An off-centre donor in a parabolic wire

The confinement has ω_x = 1 and ω_y = 1. In effective atomic units and without spin, H = ½p² + ½(x − 1)² + ½y² − 1/r. Enclose E, the lowest level with odd parity under y → −y and odd parity under z → −z, in the 3D continuum.

Bounds, including intermediate ones, are rounded outwards (lower ones down, upper ones up). Gaps and percentages come from the printed numbers.

Expanded, H = H₀ − 1/r with H₀ = ½p² + ½ρ² − x + 0.5, where ρ² = x² + y². Its normal modes have Ω = 1 along x; Ω = 1 along y, with one quantum of 1 for the odd parity, and motion along z is free. So its spectrum in the sector starts at E₀ = 2.

Dropping the harmonic terms leaves the Coulomb level n = 3, so E ≥ −1/18. Giving 0.11p² to the attraction puts its level n = 3 at −(1/18)/0.22. Then H₀ − 0.11p² starts at 2·√0.78 ≥ 1.7663. Together, E ≥ 1.5137. From above, the trial function r² e^(−λr) with nℓ, abs(m) = 3d, 1 has ⟨H⟩ = 0.5λ² − (1/3)λ + 0.5 + 4/λ², and λ = 1.8 gives E ≤ 2.7546.

To prove E ≥ ε, show that H − ε has no negative eigenvalue. For a share t of the kinetic energy, write H − ε = [t(p² + λ²)/2 − 1/r] + W. The bracket is diagonal in the Sturmians, which are Coulomb functions with the common exponent λ and ⟨1/r⟩ = 1. Its entries are tλn − 1, with n = radial nodes + ℓ + 1, so only the first few are negative. If W ≥ 0, then W ≥ WP(PWP)⁻¹PW for any projector P (Aronszajn), and with P on a few Sturmians that leaves a finite matrix. For one function φ, with w = ⟨s, Wφ⟩ on each Sturmian s, the determinant changes sign, so that one negative eigenvalue is lifted, if ⟨φ, Wφ⟩ + Σw²/(tλn − 1) < 0. Sturmians left out of a table have w = 0.

Take t = 0.14, λ = 2 and ε = 1.57. Then H₀ − 0.07p² starts at 2·√0.86 ≥ 1.8547. That is at least ε + tλ²/2 = 1.85, so W ≥ 0. For the single Sturmian φ with nℓ, abs(m) = 3d, 1,
  Wφ = [5.16/r − 3.07 + ½ρ² − x]φ.
The table has each operator's element between s and φ at λ = 1. By scaling, w is their sum with the weights −3.07/2 = −1.535, 0.5/2³ = 0.0625 and −1/2² = −0.25, plus 5.16 for s = φ.
s (nℓ, abs(m)) | overlap | ρ² | x | w | tλn − 1 | w²/(tλn − 1)
3d, 1 | 3 | 24 | 0 | 2.055 | −0.16 | −26.39
4d, 1 | −√6/2 | −12√6 | 0 | 0.04287 | 0.12 | 0.015
4f, 2 | 0 | 0 | −2√6 | 1.225 | 0.12 | 12.51
5d, 1 | 0 | 24√21/7 | 0 | 0.9820 | 0.4 | 2.411
5f, 2 | 0 | 0 | √3 | −0.4330 | 0.4 | 0.4687
5g, 1 | 0 | −30√14/7 | 0 | −1.002 | 0.4 | 2.510
6d, 1 | 0 | −6√14/7 | 0 | −0.2004 | 0.68 | 0.05906
6g, 1 | 0 | 6√35/7 | 0 | 0.3169 | 0.68 | 0.1477
The last column and ⟨φ, Wφ⟩ = 2.055 add up to −6.2 < 0. That lifts the bracket's only negative entry, so E ≥ 1.57.

Now P takes all Sturmians with n ≤ N. The upper bound is Rayleigh–Ritz's in the same shells, with its own λ, and both are checked in interval arithmetic.
N | functions | λ | t | lower | upper | gap/binding | seconds, given λ
3 | 1 | 2 | 0.14 | 1.57 | 2.76 | 5.4 | 0.01
4 | 3 | 1.7 | 0.16 | 1.60 | 2.29 | 3.1 | 0.02
5 | 7 | 2 | 0.114 | 1.64 | 2.09 | 2.0 | 0.02
7 | 22 | 2 | 0.1 | 1.690 | 1.90 | 0.96 | 0.02
9 | 50 | 2.5 | 0.066 | 1.720 | 1.830 | 0.50 | 0.03
12 | 125 | 2.5 | 0.059 | 1.749 | 1.795 | 0.21 | 0.08
16 | 308 | 3 | 0.041 | 1.767 | 1.7830 | 0.073 | 0.4
19 | 525 | 3 | 0.04 | 1.7739 | 1.7804 | 0.030 | 1
The binding energy obeys 0.2196 ≤ E₀ − E ≤ 0.2261, and relative gaps use its lower end. The earlier lower bounds fall short of the best upper one by 836% (free atom), 121% (shared kinetic energy) and 95.8% (one-function projection).

Keeping only the lowest angular momenta, at N = 16 and the same λ, with t searched afresh:
max ℓ | its weight in ψ at N = 19 (uncertified) | lower | upper
2 | 0.3776 | 1.52 | 2.61
3 | 0.1487 | 1.60 | 2.19
4 | 0.1981 | 1.64 | 2.03
5 | 0.0885 | 1.67 | 1.93
6 | 0.0784 | 1.693 | 1.88

The best Ritz function's moments (uncertified), with the first trial's in brackets, are ⟨1/r⟩ ≈ 0.337 (0.600), ⟨x²⟩ ≈ 1.41 (0.617), ⟨y²⟩ ≈ 1.47 (1.85), ⟨z²⟩ ≈ 10.4 (1.85) and ⟨x⟩ ≈ 0.958 (0).

Other levels, bounded the same way:
sector | level | lower | upper | level − E ≥ | ≤
even in y, even in z | 1 | 0.21703 | 0.21704 | −1.56337 | −1.55686
even in y, odd in z | 1 | 0.7417 | 0.7463 | −1.0387 | −1.0276
odd in y, even in z | 1 | 1.49514 | 1.49529 | −0.28526 | −0.27861

Varying the offset, which leaves E₀ the same:
offset | binding at least | at most
0.1 | 0.2420 | 0.2512
0.6 | 0.232 | 0.244
1 | 0.2196 | 0.2261